Testing six moments of three qubits

X, Y, Z are Pauli matrices. Does any state have these means?
  (a) ⟨Z₂⟩ = 0.2, ⟨X₁X₂⟩ = −0.3, ⟨Z₁X₃⟩ = −0.3, ⟨Z₁Z₃⟩ = −0.9, ⟨X₁Y₂Y₃⟩ = −0.6, ⟨Y₁Y₂X₃⟩ = 0.1
  (b) ⟨Z₂⟩ = −0.5, ⟨X₁X₂⟩ = −0.3, ⟨Z₁X₃⟩ = 0.6, ⟨Z₁Z₃⟩ = −0.5, ⟨X₁Y₂Y₃⟩ = 0, ⟨Y₁Y₂X₃⟩ = −0.8
  (c) ⟨Z₂⟩ = 0.7, ⟨X₁X₂⟩ = 0.4, ⟨Z₁X₃⟩ = −0.3, ⟨Z₁Z₃⟩ = 0.7, ⟨X₁Y₂Y₃⟩ = −0.2, ⟨Y₁Y₂X₃⟩ = −0.5
  (d) ⟨Z₂⟩ = −0.5, ⟨X₁X₂⟩ = 0.7, ⟨Z₁X₃⟩ = −0.6, ⟨Z₁Z₃⟩ = 0.5, ⟨X₁Y₂Y₃⟩ = 0.4, ⟨Y₁Y₂X₃⟩ = 0.1

(a) For A = x₁ + x₂·X₁X₂ + x₃·iX₁Y₂ + x₄·Z₁X₃ + x₅·iY₃ with real x, every state has ⟨A†A⟩ = xᵀMx ≥ 0. Here Mᵢⱼ is the real part of ⟨Oᵢ†Oⱼ⟩, for the operators O in A:
  M₁₁ = 1; M₁₂ = ⟨X₁X₂⟩; M₁₃ = 0; M₁₄ = ⟨Z₁X₃⟩; M₁₅ = 0
  M₂₂ = 1; M₂₃ = −⟨Z₂⟩; M₂₄ = 0; M₂₅ = 0
  M₃₃ = 1; M₃₄ = −⟨Y₁Y₂X₃⟩; M₃₅ = ⟨X₁Y₂Y₃⟩
  M₄₄ = 1; M₄₅ = −⟨Z₁Z₃⟩
  M₅₅ = 1
With the given numbers, M = [[1, −0.3, 0, −0.3, 0], [−0.3, 1, −0.2, 0, 0], [0, −0.2, 1, −0.1, −0.6], [−0.3, 0, −0.1, 1, 0.9], [0, 0, −0.6, 0.9, 1]]. No principal 2 × 2 minor is negative. Completing squares,
  10xᵀMx = (1/10)(10x₁ − 3x₂ − 3x₄)² + (1/10)(−6x₃ + 9x₄ + 10x₅)² + (1/100)(−9x₂ + 44x₃ + 10x₄)² + (1/82900)(829x₂ + 196x₃)² − (11128/829)x₃².

The squared forms are independent, so a negative coefficient makes xᵀMx negative for some x, and no state has these means. For example, A = iX₁Y₂ − 2Z₁X₃ + 2iY₃ demands 9 + 4⟨Y₁Y₂X₃⟩ + 4⟨X₁Y₂Y₃⟩ + 8⟨Z₁Z₃⟩ ≥ 0, but 9 + 4·0.1 + 4·(−0.6) + 8·(−0.9) = −0.2.

(b) With the given numbers, M = [[1, −0.3, 0, 0.6, 0], [−0.3, 1, 0.5, 0, 0], [0, 0.5, 1, 0.8, 0], [0.6, 0, 0.8, 1, 0.5], [0, 0, 0, 0.5, 1]]. Completing squares,
  10xᵀMx = (5/2)(x₄ + 2x₅)² + (1/10)(10x₁ − 3x₂ + 6x₄)² + (1/10)(5x₂ + 10x₃ + 8x₄)² + (11/15)(3x₂ − x₄)² − (97/30)x₄².

No state has these means: A = 1 + iX₁Y₂ − 2Z₁X₃ + iY₃ demands 7 − 4⟨Z₁X₃⟩ + 4⟨Y₁Y₂X₃⟩ + 2⟨X₁Y₂Y₃⟩ + 4⟨Z₁Z₃⟩ ≥ 0, but 7 − 4·0.6 + 4·(−0.8) + 4·(−0.5) = −0.6.

(c) With the given numbers, M = [[1, 0.4, 0, −0.3, 0], [0.4, 1, −0.7, 0, 0], [0, −0.7, 1, 0.5, −0.2], [−0.3, 0, 0.5, 1, −0.7], [0, 0, −0.2, −0.7, 1]]. Completing squares,
  10xᵀMx = (1/10)(10x₁ + 4x₂ − 3x₄)² + (1/10)(−2x₃ − 7x₄ + 10x₅)² + (3/35)(2x₂ + 6x₃ + 7x₄)² + (1/7980)(−281x₂ + 228x₃)² − (419/228)x₂².

No state has these means: A = 1 − 2X₁X₂ − 2iX₁Y₂ + 2Z₁X₃ + iY₃ demands 14 − 4⟨X₁X₂⟩ + 4⟨Z₁X₃⟩ − 8⟨Z₂⟩ + 8⟨Y₁Y₂X₃⟩ − 4⟨X₁Y₂Y₃⟩ − 4⟨Z₁Z₃⟩ ≥ 0, but 14 − 4·0.4 + 4·(−0.3) − 8·0.7 + 8·(−0.5) − 4·(−0.2) − 4·0.7 = −0.4.

(d) With the given numbers, M = [[1, 0.7, 0, −0.6, 0], [0.7, 1, 0.5, 0, 0], [0, 0.5, 1, −0.1, 0.4], [−0.6, 0, −0.1, 1, −0.5], [0, 0, 0.4, −0.5, 1]]. Completing squares,
  10xᵀMx = (1/10)(10x₁ + 7x₂ − 6x₄)² + (1/10)(4x₃ − 5x₄ + 10x₅)² + (1/390)(42x₂ + 10x₃ + 39x₄)² + (3/130)(5x₂ + 34x₃)² − (278/15)x₃².

No state has these means: A = 2 − 2X₁X₂ + iX₁Y₂ + Z₁X₃ demands 10 − 8⟨X₁X₂⟩ + 4⟨Z₁X₃⟩ + 4⟨Z₂⟩ − 2⟨Y₁Y₂X₃⟩ ≥ 0, but 10 − 8·0.7 + 4·(−0.6) + 4·(−0.5) − 2·0.1 = −0.2.